Positive kernels for the spin-1 chain with XX couplings 1/r² and short-range Ising bonds

Each site n ∈ ℤ has a spin Sₙ of length 1 (ħ = 1), and

H = Σₙ Σᵣ J(r) (SˣₙSˣₙ₊ᵣ + SʸₙSʸₙ₊ᵣ) + Σₙ [−0.5 SᶻₙSᶻₙ₊₁],

with J(r) = 1/r² for every r ≥ 1. Bound the ground-state energy per site, e, with no cut-off on the range.

Bounds are rounded outwards (lower ones down, upper ones up), and each term of a lower bound is rounded down. Gaps and percentages come from the printed numbers.

For a block of ℓ adjacent spins with total spin T, let Q(ℓ) = (Tˣ)² + (Tʸ)² ≥ 0. Summed over positions, it holds each pair at distance r < ℓ with weight 2(ℓ − r), and each [(Sˣₙ)² + (Sʸₙ)²] with weight ℓ. Since J = 1, 1/4, 1/9, 1/16, 1/25, 1/36, … is convex, the numbers a(ℓ) = [J(ℓ − 1) − 2J(ℓ) + J(ℓ + 1)]/2 are positive: a(4) = 47/3600, a(5) = 37/7200, a(6) ≈ 0.00243, a(7) ≈ 0.00129, …. Per site, the sum of a(ℓ)Q(ℓ) over ℓ ≥ 4 is ½G(0) [(Sˣₙ)² + (Sʸₙ)²] + Σᵣ G(r) [SˣₙSˣₙ₊ᵣ + SʸₙSʸₙ₊ᵣ], where G equals J for r ≥ 3 and continues inwards along a straight line, G(2) = 23/144, G(1) = 5/24 and G(0) = 37/144. G is called a positive kernel because this operator is nonnegative.

Taking that operator out of H leaves J − G = 19/24 at r = 1 and 13/144 at r = 2, the short-range terms, and the self-energy −(37/288) [(Sˣₙ)² + (Sʸₙ)²]. This is the sum of the translates of

K = (19/48) (Sˣ₁Sˣ₂ + Sʸ₁Sʸ₂ + Sˣ₂Sˣ₃ + Sʸ₂Sʸ₃) + (13/144) (Sˣ₁Sˣ₃ + Sʸ₁Sʸ₃) − (1/4) (Sᶻ₁Sᶻ₂ + Sᶻ₂Sᶻ₃) − (37/864) [(Sˣ₁)² + (Sʸ₁)² + (Sˣ₂)² + (Sʸ₂)² + (Sˣ₃)² + (Sʸ₃)²],

and so at least K's lowest level per site. The sectors of K begin at −0.9552 for total Sᶻ = 0 (7 states), −0.922 for ±1 (6), −0.817 for ±2 (3) and −181/288 ≈ −0.628 for ±3 (1). So e ≥ −0.9552.

A matrix-product state of bond dimension 24, with blocks of over 49 spins bounded piecewise by Cauchy–Schwarz, gives e ≤ −0.862. It has ⟨Q(4)⟩ = 1.58, ⟨Q(5)⟩ = 2.74, ⟨Q(6)⟩ = 2.24, ⟨Q(7)⟩ = 3.35 and ⟨Q(12)⟩ = 4.19. Its Σ a(ℓ)⟨Q(ℓ)⟩ over 4 ≤ ℓ ≤ 49 is 0.054, which is 58% of the gap from −0.862 down to −0.9552.

Using only blocks with ℓ ≥ 6 gives G(0), …, G(4) ≈ 0.1011, 0.0889, 0.0767, 0.0644, 0.0522, so J − G ≈ 0.9111, 0.1733, 0.0467, 0.0103. Sharing each remaining term unevenly among its copies on five spins gives

K = 0.22 (Sˣ₁Sˣ₂ + Sʸ₁Sʸ₂) + 0.24 (Sˣ₂Sˣ₃ + Sʸ₂Sʸ₃) + 0.2311 (Sˣ₃Sˣ₄ + Sʸ₃Sʸ₄) + 0.22 (Sˣ₄Sˣ₅ + Sʸ₄Sʸ₅) + 0.1 (Sˣ₁Sˣ₃ + Sʸ₁Sʸ₃) − 0.0467 (Sˣ₂Sˣ₄ + Sʸ₂Sʸ₄) + 0.12 (Sˣ₃Sˣ₅ + Sʸ₃Sʸ₅) + 0.02335 (Sˣ₁Sˣ₄ + Sʸ₁Sʸ₄) + 0.02335 (Sˣ₂Sˣ₅ + Sʸ₂Sʸ₅) + 0.0103 (Sˣ₁Sˣ₅ + Sʸ₁Sʸ₅) − 0.08 Sᶻ₁Sᶻ₂ − 0.16 Sᶻ₂Sᶻ₃ − 0.14 Sᶻ₃Sᶻ₄ − 0.12 Sᶻ₄Sᶻ₅ + 0.02 [(Sˣ₁)² + (Sʸ₁)²] − 0.1 [(Sˣ₂)² + (Sʸ₂)²] + 0.0894 [(Sˣ₃)² + (Sʸ₃)²] − 0.1 [(Sˣ₄)² + (Sʸ₄)²] + 0.04 [(Sˣ₅)² + (Sʸ₅)²].

The lowest sectors of K begin at −0.897401 for total Sᶻ = 0, −0.896980 for ±1, −0.885 for ±2 and −0.839 for ±3. So e ≥ −0.8975 − 0.0003 (rounding of the couplings) = −0.8978.

Below, couplings that fit in a cluster are bounded by minimizing over density matrices with equal left and right marginals. The longer ones are each set to their least value, about −1.414 J(r), or absorbed in a kernel that equals J at those distances. It is the straight line, or an optimized one that may hold any squares of weighted sums of 25 adjacent spins. A gap is the distance to −0.862 as a fraction of |e| ≈ 0.862.

spins | ΣJ beyond the cluster | bond by bond | gap | straight line | gap | optimized | gap | its time
3 | 0.39 | −1.369 | 59% | −0.948 | 10% | −0.924 | 7.2% | 0.09 s
4 | 0.28 | −1.340 | 55% | −0.921 | 6.8% | −0.909 | 5.5% | 0.2 s
5 | 0.22 | −1.164 | 35% | −0.897 | 4.1% | −0.888 | 3.0% | 0.4 s

Altogether −0.888 ≤ e ≤ −0.862. The lower bound comes from the table's optimized entry for five spins, by a separate certificate that is not printed. On five spins the optimized kernel leaves a gap of 0.026, 12 times smaller than the 0.302 from bounding far bonds one by one. The kernels there, and the uncertified means of SˣₙSˣₙ₊ᵣ + SʸₙSʸₙ₊ᵣ, are:

r | J | straight-line G | optimized G | mean with the optimized G | in the trial state
0 | – | 0.101 | 0.066 | – | –
1 | 1.0 | 0.089 | 0.047 | −1.143 | −1.108
2 | 0.25 | 0.077 | 0.037 | 1.033 | 0.963
3 | 0.11 | 0.064 | 0.033 | −1.033 | −0.911
4 | 0.063 | 0.052 | 0.034 | 1.143 | 0.863